Ground-state phase diagram of the hard-core lattice gas on the sodalite net

The infinite sodalite net has sites (2,1,0), (1,2,0), (2,0,1), (0,2,1), (1,0,2), (0,1,2), repeated with periods (2,2,2), (2,−2,2) and (−2,2,2), with metric R² = x² + y² + z². Each site has an occupation n = 0 or 1, and H = Σ V nᵢnⱼ − Σ μ nᵢ, counting each pair once, with couplings labelled by symmetry class. No two particles may form a pair of class 1.

class | R² | example | pairs per site
1 | 2 | (2,1,0) to (1,2,0) | 2
2 | 4 | (2,−1,0) to (2,1,0) | 1
3 | 6 | (1,2,0) to (2,0,1) | 4

Bound the ground-state energy per site, E₀, for all real V₂, V₃ and μ.

With spatial averages θ = ⟨n⟩ and P = ⟨nᵢnⱼ⟩, the energy per site is E = −μθ + V₂P₂ + 4V₃P₃. An inequality that holds in every state of a small cluster can be averaged over all the cluster's symmetry images. That makes it a linear constraint on these moments in any configuration, periodic or not. Below, a, b, c, … are the values on a cluster's sites, in order, and brackets give the classes of their pairs.

On the pair a (2,−1,0), b (2,1,0) [in class 2], L₁ = ⟨b(1−a)⟩ = θ − P₂ ≥ 0.
On the triangle a (2,−1,0), b (2,1,0), c (1,0,2) [ab in class 2; ac, bc in 3], the integer N = a+b−c has ⟨N⟩ = θ and ⟨N²⟩ = 3θ + 2P₂ − 4P₃, so N(N−1) ≥ 0 gives L₂ = θ + P₂ − 2P₃ ≥ 0.
On (2,1,0), (1,2,0), (2,0,1) [ab, ac excluded; bc in 3], (a+b+c−1)(a+b+c−2) ≥ 0 gives L₃ = 1 − 3θ + P₃ ≥ 0.
On the square a (2,0,−1), b (2,−1,0), c (2,1,0), d (2,0,1) [ab, ac, bd, cd excluded; ad, bc in 2], N = a+b+c+d has ⟨N⟩ = 4θ and ⟨N²⟩ = 4θ + 4P₂, so (N−1)(N−2) ≥ 0 gives L₄ = 1 − 4θ + 2P₂ ≥ 0.
On a (2,0,−1), b (2,1,0), c (1,2,0), d (3,2,0), e (2,0,1) [ab, bc, bd, be excluded; ae, cd in 2; ac, ad, ce, de in 3], N = a+b+c+d+e has ⟨N⟩ = 5θ and ⟨N²⟩ = 5θ + 4P₂ + 8P₃, so (N−1)(N−2) ≥ 0 gives L₅ = 1 − 5θ + 2P₂ + 4P₃ ≥ 0.
On a (1,0,−2), b (0,1,−2), c (2,0,−1), d (0,2,−1), e (1,−2,0), f (2,−1,0), g (−2,1,0), k (2,1,0), l (−1,2,0), m (1,2,0), o (0,−2,1), p (−2,0,1), r (2,0,1), s (0,2,1), t (0,−1,2), u (−1,0,2), v (1,0,2), w (0,1,2), add these lines, whose means follow the arrows:
  −2(a + b + e + g + o + p) − 4(c + d + f + l + t + u) − 9(k + m + r + s + v + w) → −90θ
  2(cr + ds + fk + lm + tw + uv) → 12P₂
  2(cm + dk + fv + ks + kv + lw + mr + mw + rt + rw + su + sv) + ak + bm + er + gs + ov + pw → 30P₃
  ag + ao + be + bp + ep + go − (cw + dv + fs + ku + lr + mt) → 0, in a further class 7, with R² = 14
Over 3,494 allowed states the least sum is −26, so L₆ = 13 − 45θ + 6P₂ + 15P₃ ≥ 0.
On the sites of L₆, add:
  −3(c + d + f + l + t + u) − 7(a + b + e + g + k + m + o + p + r + s + v + w) → −102θ
  3(cr + ds + fk + lm + tw + uv) → 18P₂
  3(ak + bm + er + gs + ov + pw) + 2(af + bl + ce + dg + ou + pt) + cm + dk + fv + lw + rt + su → 36P₃
  2(ae + bg + op) + am + bk + ev + gw + or + ps − 2(cd + ft + kw + lu + mv + rs) → 0, in a further class 4, with R² = 8
  2(ar + bs + ek + gm + ow + pv) − 2(cv + dw + fm + kl + ru + st) → 0, in a further class 5, with R² = 10
  2(ag + ao + be + bp + ep + go) + as + br + ew + gv + ko + mp − (cw + dv + fs + ku + lr + mt) − 2(cl + ct + df + du + fu + lt) → 0, in class 7
Over 3,494 allowed states the least sum is −28, so L₇ = 14 − 51θ + 9P₂ + 18P₃ ≥ 0.

These, with the obvious P₂ ≥ 0 and P₃ ≥ 0, enclose a polytope with 9 vertices. As E is linear, its least value at a vertex bounds E₀ from below.

vertex | k with Lₖ = 0 | θ | P₂ | P₃ | E
I | 1, 3, 5, 6, 7 | 1/3 | 1/3 | 0 | (V₂ − μ)/3
II | 1, 2 | 0 | 0 | 0 | 0
III | 1, 2, 3, 4 | 1/2 | 1/2 | 1/2 | (V₂ + 4V₃ − μ)/2
IV | 4, 5, 7 | 1/3 | 1/6 | 1/12 | (V₂ + 2V₃ − 2μ)/6
V | 2, 4 | 1/4 | 0 | 1/8 | (2V₃ − μ)/4
VI | 3, 4, 6 | 5/12 | 1/3 | 1/4 | (4V₂ + 12V₃ − 5μ)/12
VII | 4, 5 | 1/4 | 0 | 1/16 | (V₃ − μ)/4
VIII | 4, 6, 7 | 25/66 | 17/66 | 1/6 | (17V₂ + 44V₃ − 25μ)/66
IX | 5 | 1/5 | 0 | 0 | −μ/5

Periodic structures realize these:
I: particles only where x ≡ 1 mod 2 (6-site cell, space group I4/mmm).
II: the empty lattice.
III: particles only at (1,2,0), (3,2,0), (2,0,1), (0,1,2), (0,3,2), (2,0,3), with periods (4,0,0), (0,4,0), (0,0,4) (12-site cell, space group Pm-3n).
IV: particles only where 3x + z ≡ 1, 7 mod 8 (12-site cell, space group Cmce).
V: particles only at (3,2,0), (2,0,1), (0,1,2), with periods (4,0,0), (0,4,0), (0,0,4) (12-site cell, space group R32).
VI: particles only at (1,0,−2), (3,0,−2), (1,2,0), (3,2,0), (2,0,1), (0,1,2), (0,3,2), (2,1,4), (2,3,4), (0,2,5), with periods (4,0,0), (0,4,0), (0,0,8) (24-site cell, space group P4₂/nmc).
VII: particles only at (2,−1,0), (1,2,0), (0,−2,1), (−2,0,1), (3,0,2), (0,1,2), with periods (4,4,0), (4,0,4), (0,4,4) (24-site cell, space group Iba2).

No structure was found for VIII or IX, so the bounds do not meet everywhere. At μ = 1, V₂ = 1, V₃ = 1, for example, IX and II give −1/5 ≤ E₀ ≤ 0, a gap of 10% of the range of the realized vertices' energies, 0 to 2. A structure found away from the vertices narrows this gap. A realized vertex is a ground state wherever no adjacent vertex (in brackets) is lower:
I: μ ≥ V₂ (II), V₂ + 12V₃ ≥ μ (III), 2V₃ ≥ V₂ (IV), 12V₃ ≥ μ (VI), 44V₃ ≥ 5V₂ + 3μ (VIII), 2μ ≥ 5V₂ (IX).
II: V₂ ≥ μ (I), V₂ + 4V₃ ≥ μ (III), 2V₃ ≥ μ (V), μ ≤ 0 (IX).
III: μ ≥ V₂ + 12V₃ (I), μ ≥ V₂ + 4V₃ (II), μ ≥ 2V₂ + 6V₃ (V), μ ≥ 2V₂ + 12V₃ (VI).
IV: V₂ ≥ 2V₃ (I), μ ≥ 2V₂ + V₃ (VII), 6V₂ + 22V₃ ≥ 3μ (VIII).
V: μ ≥ 2V₃ (II), 2V₂ + 6V₃ ≥ μ (III), V₃ ≤ 0 (VII).
VI: μ ≥ 12V₃ (I), 2V₂ + 12V₃ ≥ μ (III), 5μ ≥ 10V₂ + 44V₃ (VIII).
VII: 2V₂ + V₃ ≥ μ (IV), V₃ ≥ 0 (V), μ ≥ 5V₃ (IX).

The last table starts from the box in which each moment has its own range, and admits the Lₖ by cluster size. It counts the region's vertices and those that a structure realizes. The searches whose results were kept took 0.5 s, with candidate clusters and inequalities already listed.

inequalities | vertices | realized | relative volume
none | 8 | 1 | 99.8
up to 2 sites | 6 | 1 | 49.9
up to 3 sites | 5 | 3 | 1.48
up to 4 sites | 6 | 4 | 1.07
up to 5 sites | 7 | 5 | 1.01
up to 18 sites | 9 | 7 | 1.00